The anatomy of a DQG certificate for the o-benzyne radical anion (C₆H₄⁻) with C3–H1 and C6–H4 at 1.6 Å, (11e, 11o)

The model geometry is planar C2v, with these bond lengths in Å: C1–C2 1.36; C1–C6, C2–C3 1.38; C3–C4, C5–C6 1.40; C4–C5 1.38; C3–H1, C6–H4 1.10; C4–H2, C5–H3 1.09. Angles: C5–C4–C3 120°, H2–C4–C3 120°, H1–C3–C4 119°. From there C3–H1 and C6–H4 are set to 1.6 Å, the pieces moving rigidly. H is the Coulomb Hamiltonian of 11 electrons in the 11 natural orbitals of a ²B₂ CASSCF/6-31G solution, with 15 inner orbitals (8 a₁, 1 b₁, 6 b₂) kept full. This finite model is defined by its integrals in double precision, and its lower bounds say nothing about the continuum.

Orbitals (C2v labels; main atomic weights):
1 (a₁): in-plane π(C1–C2); C1/C2 2p 62%, C1/C2 2s 17%
2 (a₂): π(C–C); C3/C6 2p 69%, C4/C5 2p 19%
3 (b₂): σ(C3–H1, C6–H4); H1/H4 1s 50%, C3/C6 2p 40%
4 (a₁): σ(C3–H1, C6–H4); H1/H4 1s 56%, C3/C6 2p 24%
5 (b₁): π(C–C); C1/C2 2p 75%, C3/C6 2p 18%
6 (b₂): in-plane π*(C1–C2); C1/C2 2p 69%, C1/C2 2s 21%
7 (b₂): σ*(C3–H1, C6–H4); H1/H4 1s 49%, C3/C6 2p 36%
8 (a₁): σ*(C3–H1, C6–H4); H1/H4 1s 41%, C3/C6 2p 36%
9 (b₁): π*(C–C); C3/C6 2p 64%, C1/C2 2p 24%
10 (a₂): π*(C1–C2); C1/C2 2p 83%, C4/C5 2p 13%
11 (a₂): π*(C–C); C4/C5 2p 55%, C3/C6 2p 26%, non-valence 14%

The determinant Φ with occupations |22222100000⟩ and unpaired spins up lies at −229.1419 hartree. E is H's lowest doublet eigenvalue, in millihartree (mEh) from there, and −E will be called the correlation energy. Which spin and symmetry blocks of the D, Q and G conditions carry the lower bound, and which squares hold its slack?

Energy bounds are rounded outwards (lower ones down, upper ones up). The gaps and percentages that follow come from the printed numbers, except the channels' shares in Φ and Ψ, which are rounded to add up to 100%.

⟨H⟩ is linear in the one- and two-electron density matrices (the moments), so its minimum under conditions that every state obeys is a lower bound, here certified in interval arithmetic. The minimizing moments are called the optimum. With annihilators a, occupations n = a†a and their total N, ⟨B†B⟩ ≥ 0 for any linear combination B of monomials aa (D), a†a† (Q) or a†a (G). The moments are averaged over the doublet (Φ's and Ψ's below, too), and obey the sum rules ⟨S²⟩ = 3/4 and ⟨X(N − 11)⟩ = 0 for X = 1 or a†a. So the 11 electrons form 35/2 singlet and 75/2 triplet pairs, as do the 11 holes. The singlet operators are P(p,q) = (a_p↑a_q↓ + a_q↑a_p↓)/√2, P(p,p) = a_p↑a_p↓ and C(p,q) = (a†_p↑a_q↑ + a†_p↓a_q↓)/√2, and the triplets are represented by R(p,q) = a_p↑a_q↑ and M(p,q) = a†_p↑a_q↓. Each condition thus splits into a singlet and a triplet channel, which are matrices with a row for each operator.

Full CI (26,136 ²B₂ functions) gives a state Ψ with the leading weights |22222100000⟩ 0.827, |22112111000⟩ 0.028, |12221200010⟩ 0.019, |20222100200⟩ 0.014, |21221100110⟩ 0.010, |22202120000⟩ 0.0086 and occupations 1.954, 1.929, 1.925, 1.918, 1.917, 1.027, 0.085, 0.085, 0.078, 0.068, 0.014. Ψ proves E ≤ −148.0 and is numerically exact, so a lower bound's gap to that is its own slack. DQG gives E ≥ −196.1 in 0.6 s, a gap of 48.1 mEh, or 33% of the correlation energy.

The multipliers found write H − L = Σ w B†B, with L the bound and w ≥ 0 in mEh, up to the sum rules and the spin average. So in Φ the squares add up to −L = 196.1 mEh. These are the largest, with the leading terms of each normalized B (all such details are uncertified).
block | terms of B that annihilate Φ | its other terms | w | ⟨B†B⟩ in Φ | product
G singlet B₂ | 0.38 C(7,8) + 0.36 C(8,7) − 0.34 C(2,9) + … | −0.10 C(9,2) + 0.09 C(6,1) − 0.06 C(10,5) − 0.04 C(8,3) + 0.04 C(6,4) + … | 1168 | 0.023 | 26.9
G singlet A₁ | 0.63 C(3,7) + 0.53 C(4,8) − 0.24 C(1,8) + … | −0.17 C(2,2) + 0.15 C(4,4) + 0.14 C(7,3) + 0.13 C(8,4) + 0.08 C(3,3) + … | 539 | 0.048 | 25.9
G singlet B₂ | 0.49 C(3,8) + 0.46 C(4,7) − 0.43 C(5,10) + … | 0.12 C(6,1) + 0.11 C(8,3) + 0.10 C(7,4) + 0.09 C(9,2) − 0.07 C(10,5) + … | 475 | 0.050 | 23.8
G singlet B₂ | 0.53 C(5,10) + 0.38 C(4,7) + 0.32 C(3,8) + … | −0.18 C(6,1) + 0.11 C(10,5) + 0.08 C(7,4) − 0.07 C(6,4) + 0.06 C(8,6) + … | 510 | 0.043 | 21.9
That is 50% of the sum.

In Ψ they add up to the gap, and the bound would be exact if every B annihilated Ψ. These are the largest there.
block | terms of B that annihilate Φ | its other terms | w | ⟨B†B⟩ in Ψ | product
G singlet A₁ | 0.39 C(5,9) + 0.33 C(10,10) − 0.30 C(2,10) + … | 0.28 C(6,6) − 0.27 C(3,3) + 0.25 C(5,5) − 0.21 C(4,4) + 0.21 C(1,1) + … | 765 | 0.0069 | 5.28
G singlet B₂ | 0.38 C(7,8) + 0.36 C(8,7) − 0.34 C(2,9) + … | −0.10 C(9,2) + 0.09 C(6,1) − 0.06 C(10,5) − 0.04 C(8,3) + 0.04 C(6,4) + … | 1168 | 0.0037 | 4.32
G singlet B₂ | 0.53 C(5,10) + 0.38 C(4,7) + 0.32 C(3,8) + … | −0.18 C(6,1) + 0.11 C(10,5) + 0.08 C(7,4) − 0.07 C(6,4) + 0.06 C(8,6) + … | 510 | 0.0048 | 2.45
G singlet B₂ | 0.49 C(3,8) + 0.46 C(4,7) − 0.43 C(5,10) + … | 0.12 C(6,1) + 0.11 C(8,3) + 0.10 C(7,4) + 0.09 C(9,2) − 0.07 C(10,5) + … | 475 | 0.0041 | 1.95
That is 29% of the sum.

Each channel's share of those two sums, over all its squares before rounding, and the bound without it:
channel | rows | in Φ | in Ψ | E ≥ without it | factor on the gap
D singlet | 66 | 9% | 10% | −204.6 | ×1.18
D triplet | 55 | < 1% | 1% | −197.6 | ×1.03
Q singlet | 66 | 11% | 9% | −213.9 | ×1.37
Q triplet | 55 | < 1% | 9% | −202.5 | ×1.13
G singlet | 121 | 66% | 57% | −2568 | ×50.3
G triplet | 121 | 14% | 14% | −213.8 | ×1.37

Without the G singlet, the optimum violates G, for example on orbitals 7, 8 [σ*(C3–H1, C6–H4)]. Take B₁ = a†₇↑a₈↑ and B₂ = a†₇↓a₈↓.
rounded mean of | Ψ | optimum
B₁†B₁ = (1−n₇↑)n₈↑ = n₈↑ − n₇↑n₈↑ | 0.041 | −0.110
B₂†B₂ = (1−n₇↓)n₈↓ = n₈↓ − n₇↓n₈↓ | 0.041 | −0.110
B₁†B₂ = a†₈↑a₇↑a†₇↓a₈↓ = −a†₇↓a†₈↑a₈↓a₇↑ | 0.017 | −0.296
The last column's −0.110 for B₁ is already impossible, and the cross term makes it worse. For B = B₁ + B₂, ⟨B†B⟩ = −0.110 − 0.110 − 2×0.296 = −0.812, against 0.116 in Ψ.

Without the Q singlet, the optimum violates Q, for example on orbitals 1 [in-plane π(C1–C2)] and 6 [in-plane π*(C1–C2)]. Take B₁ = a†₆↑a†₆↓ and B₂ = a†₁↑a†₁↓.
rounded mean of | Ψ | optimum
B₁†B₁ = (1−n₆↑)(1−n₆↓) = 1 − n₆↑ − n₆↓ + n₆↑n₆↓ | 0.003 | 0.021
B₂†B₂ = (1−n₁↑)(1−n₁↓) = 1 − n₁↑ − n₁↓ + n₁↑n₁↓ | 0.002 | 0.013
B₁†B₂ = a₆↓a₆↑a†₁↑a†₁↓ = a†₁↑a†₁↓a₆↓a₆↑ | 0.000 | −0.131
In the last column the cross term's size exceeds the Cauchy–Schwarz limit √(0.021×0.013) = 0.017. For B = B₁ + B₂, ⟨B†B⟩ = 0.021 + 0.013 − 2×0.131 = −0.228, against 0.005 in Ψ.

Without the G triplet, the optimum violates G, for example on orbitals 2 [π(C–C)] and 10 [π*(C1–C2)]. Take B₁ = a†₁₀↑a₁₀↓ and B₂ = a†₂↑a₂↓.
rounded mean of | Ψ | optimum
B₁†B₁ = (1−n₁₀↑)n₁₀↓ = n₁₀↓ − n₁₀↑n₁₀↓ | 0.022 | 0.006
B₂†B₂ = (1−n₂↑)n₂↓ = n₂↓ − n₂↑n₂↓ | 0.016 | −0.007
B₁†B₂ = a†₁₀↓a₁₀↑a†₂↑a₂↓ = a†₂↑a†₁₀↓a₁₀↑a₂↓ | −0.006 | −0.034
The last column's −0.007 for B₂ is already impossible, and the cross term makes it worse. For B = B₁ + B₂, ⟨B†B⟩ = 0.006 − 0.007 − 2×0.034 = −0.069, against 0.026 in Ψ.

Without the D singlet, the optimum violates D, for example on orbitals 6 [in-plane π*(C1–C2)] and 10 [π*(C1–C2)]. Take B₁ = a₁₀↓a₁₀↑ and B₂ = a₆↓a₆↑.
rounded mean of | Ψ | optimum
B₁†B₁ = n₁₀↑n₁₀↓ | 0.012 | 0.029
B₂†B₂ = n₆↑n₆↓ | 0.030 | 0.014
B₁†B₂ = a†₁₀↑a†₁₀↓a₆↓a₆↑ | 0.000 | −0.058
In the last column the cross term's size exceeds the Cauchy–Schwarz limit √(0.029×0.014) = 0.020. For B = B₁ + B₂, ⟨B†B⟩ = 0.029 + 0.014 − 2×0.058 = −0.073, against 0.042 in Ψ.

Without the Q triplet, the optimum violates Q, for example on orbitals 2, 5 [π(C–C)], 9 [π*(C–C)] and 10 [π*(C1–C2)]. Take B₁ = a†₅↑a†₁₀↑ and B₂ = a†₂↑a†₉↑.
rounded mean of | Ψ | optimum
B₁†B₁ = (1−n₅↑)(1−n₁₀↑) = 1 − n₅↑ − n₁₀↑ + n₅↑n₁₀↑ | 0.016 | −0.003
B₂†B₂ = (1−n₂↑)(1−n₉↑) = 1 − n₂↑ − n₉↑ + n₂↑n₉↑ | 0.011 | −0.003
B₁†B₂ = a₁₀↑a₅↑a†₂↑a†₉↑ = a†₂↑a†₉↑a₁₀↑a₅↑ | 0.006 | 0.016
The last column's −0.003 for B₁ is already impossible, and the cross term makes it worse. For B = B₁ − B₂, ⟨B†B⟩ = −0.003 − 0.003 − 2×0.016 = −0.038, against 0.015 in Ψ.

Dropping a single symmetry block of G gives these lower bounds, and factors on the gap.
symmetry | rows | singlet | triplet
A₁ | 31 | −884 (×15.3) | −207.1 (×1.23)
A₂ | 30 | −200.1 (×1.08) | −196.5 (×1.01)
B₁ | 30 | −201.0 (×1.10) | −196.3 (×1.00)
B₂ | 30 | −2084 (×40.2) | −205.6 (×1.20)